Replacing the long-range repulsion in a C₁₁H₁₁ radical with one square by a short-range lower bound

The molecule is C₁₁H₁₁, with the SMILES [CH2]C(=C)C=CC=C1C=CC1=C. Its 11 carbons, numbered in that order, have one π orbital each, and the 11 bonds are 1–2–3, 4–5–…–11, 2–4 and 7–10. The Hamiltonian is H = −t Σ hᵢⱼ + U Σ nᵢ↑nᵢ↓ + Σ Vᵢⱼ(nᵢ − 1)(nⱼ − 1), where hᵢⱼ = Σσ (c†ᵢσ cⱼσ + h.c.) hops along a bond. Here t = 2.4 eV and U = 11.26 eV. The geometry is idealized as flat, with bonds of 1.4 Å, regular rings, radial bonds from the rings and 120° angles in the chains; 1–2–4–5, 2–4–5–6, 4–5–6–7 and 5–6–7–10 are trans. The last sum has each pair of atoms once. At r Å apart, Vᵢⱼ is Ohno's form U/√(1 + (Ur/14.4)²) rounded to 0.01 eV, which at the shortest distances gives 7.59 eV at 1.40 Å, 6.11 eV at 1.98 Å and 5.25 eV at 2.425 Å.

E₀ is the lowest energy of this finite Pariser–Parr–Pople model with 11 π electrons. How much of the repulsion can a short-range model keep, while staying below it as an operator?

Bounds are rounded outwards (lower ones down, upper ones up), and the uniform repulsion W is rounded down. Errors come from the printed numbers.

Up to one-body terms the repulsion is ½Σᵢⱼ Vᵢⱼnᵢnⱼ, with Vᵢᵢ = U. Some of its rows are:
atom 1: 11.26, 7.59, 5.25, 5.25, 3.67, 2.87, 2.31, 2.10, 1.79, 1.91, 1.74
atom 2: 7.59, 11.26, 7.59, 7.59, 5.25, 3.67, 2.87, 2.60, 2.13, 2.27, 2.00
atom 3: 5.25, 7.59, 11.26, 5.25, 4.68, 3.28, 2.77, 2.68, 2.15, 2.19, 1.89
atom 4: 5.25, 7.59, 5.25, 11.26, 7.59, 5.25, 3.67, 3.08, 2.50, 2.79, 2.44
atom 5: 3.67, 5.25, 4.68, 7.59, 11.26, 7.59, 5.25, 4.30, 3.24, 3.60, 2.93
atom 6: 2.87, 3.67, 3.28, 5.25, 7.59, 11.26, 7.59, 4.99, 3.98, 4.99, 3.98

Put xᵢ = nᵢ − 1, so that Σxᵢ = 0; all eigenvalues below are on such neutral vectors. If V − W is positive semidefinite on them, dropping ½x·(V − W)x can only lower the energy. This is Onsager's argument, and it leaves the repulsion W and a one-body potential. The simpler model's ground state, tried in the full H, also gives an upper bound. A uniform on-site W can be as large as V's least eigenvalue, 1.774 eV, whose charge pattern is (−0.004, 0.04, −0.03, −0.06, 0.17, −0.33, 0.58, −0.35, 0.31, −0.52, 0.19). With W = 1.77 eV, the dropped term's mean in H's numerical ground state is spread over V's eigenvectors as follows.

eigenvalue v | ⟨x²⟩ along it | ½(v − 1.77)⟨x²⟩
1.774 | 0.6645 | 0.001
2.141 | 0.6205 | 0.115
2.738 | 0.5196 | 0.251
3.655 | 0.5197 | 0.490
3.808 | 0.4781 | 0.487
5.777 | 0.2280 | 0.457
6.038 | 0.2466 | 0.526
8.365 | 0.1870 | 0.617
11.322 | 0.1204 | 0.575
23.488 | 0.0420 | 0.456

A small semidefinite program then chooses, for each of three ranges, a W that is positive semidefinite on neutral vectors and makes that mean nearly least, and V − W ⪰ 0 is checked exactly after rounding. The table has each entry where some W isn't 0.

atom or pair | V | W on-site | W up to one bond | W up to two bonds
1 | 11.26 | 6.07 | 4.79 | 9.48
2 | 11.26 | 0.37 | 5.32 | 7.40
3 | 11.26 | 5.11 | 5.93 | 7.52
4 | 11.26 | 3.56 | 3.96 | 6.97
5 | 11.26 | 0.43 | 3.14 | 4.06
6 | 11.26 | 3.15 | 3.89 | 5.62
7 | 11.26 | 0.69 | 3.73 | 6.36
8 | 11.26 | 2.54 | 5.17 | 6.65
9 | 11.26 | 3.03 | 4.39 | 7.29
10 | 11.26 | 0.05 | 2.71 | 6.84
11 | 11.26 | 5.26 | 6.25 | 6.94
1–2 | 7.59 | 0 | 1.95 | 4.90
2–3 | 7.59 | 0 | 2.12 | 3.99
2–4 | 7.59 | 0 | 1.59 | 3.77
4–5 | 7.59 | 0 | 0.64 | 2.14
5–6 | 7.59 | 0 | 0.91 | 1.90
6–7 | 7.59 | 0 | 1.07 | 2.50
7–8 | 7.59 | 0 | 1.15 | 3.03
7–10 | 7.59 | 0 | 0.71 | 3.23
8–9 | 7.59 | 0 | 1.71 | 3.51
9–10 | 7.59 | 0 | 0.26 | 3.44
10–11 | 7.59 | 0 | 1.21 | 3.32
1–3 | 5.25 | 0 | 0 | 2.69
1–4 | 5.25 | 0 | 0 | 2.49
2–5 | 5.25 | 0 | 0 | 0.33
3–4 | 5.25 | 0 | 0 | 1.77
4–6 | 5.25 | 0 | 0 | 0.81
5–7 | 5.25 | 0 | 0 | 0.37
6–8 | 4.99 | 0 | 0 | 0.37
6–10 | 4.99 | 0 | 0 | 0.58
7–9 | 6.11 | 0 | 0 | 2.12
7–11 | 4.99 | 0 | 0 | 1.02
8–10 | 6.11 | 0 | 0 | 1.77
9–11 | 4.99 | 0 | 0 | 0.93

Each interacting model's energy is certified by Barta's inequality in Lieb's cone of spin-reflection-positive states, in about 1.5 s. The best determinant found gives −20.542 eV, which is 1.506 eV above the last row's upper bound. Errors are measured from that bound, as shares of this correlation energy.

W | largest eigenvalue of V − W | dropped term's mean in H's state | Σ⟨nᵢ↑nᵢ↓⟩ in the simpler model | E₀ ≥ | E₀ ≤ | lower bound's error
none (Hartree) | 23.49 | 7.185 | 2.62 | −31.183 | −19.670 | 607%
uniform on-site | 21.72 | 3.975 | 2.28 | −26.843 | −20.946 | 318%
on-site | 20.94 | 2.776 | 2.08 | −25.349 | −21.332 | 219%
up to one bond | 16.43 | 1.373 | 1.98 | −23.597 | −21.820 | 103%
up to two bonds | 7.17 | 0.478 | 1.86 | −22.552 | −22.019 | 33%
all of V | 0.00 | 0.000 | 1.81 | −22.049 | −22.048 | –

Cutting V off in the fluctuations x, while keeping the one-body potential, isn't safe. Taking U alone or U and the bonds' Vᵢⱼ as W leaves least eigenvalues of −9.49 and −10.05 eV in V − W, and gives energies of about −12.849 and −29.949 eV, the first of which is above E₀.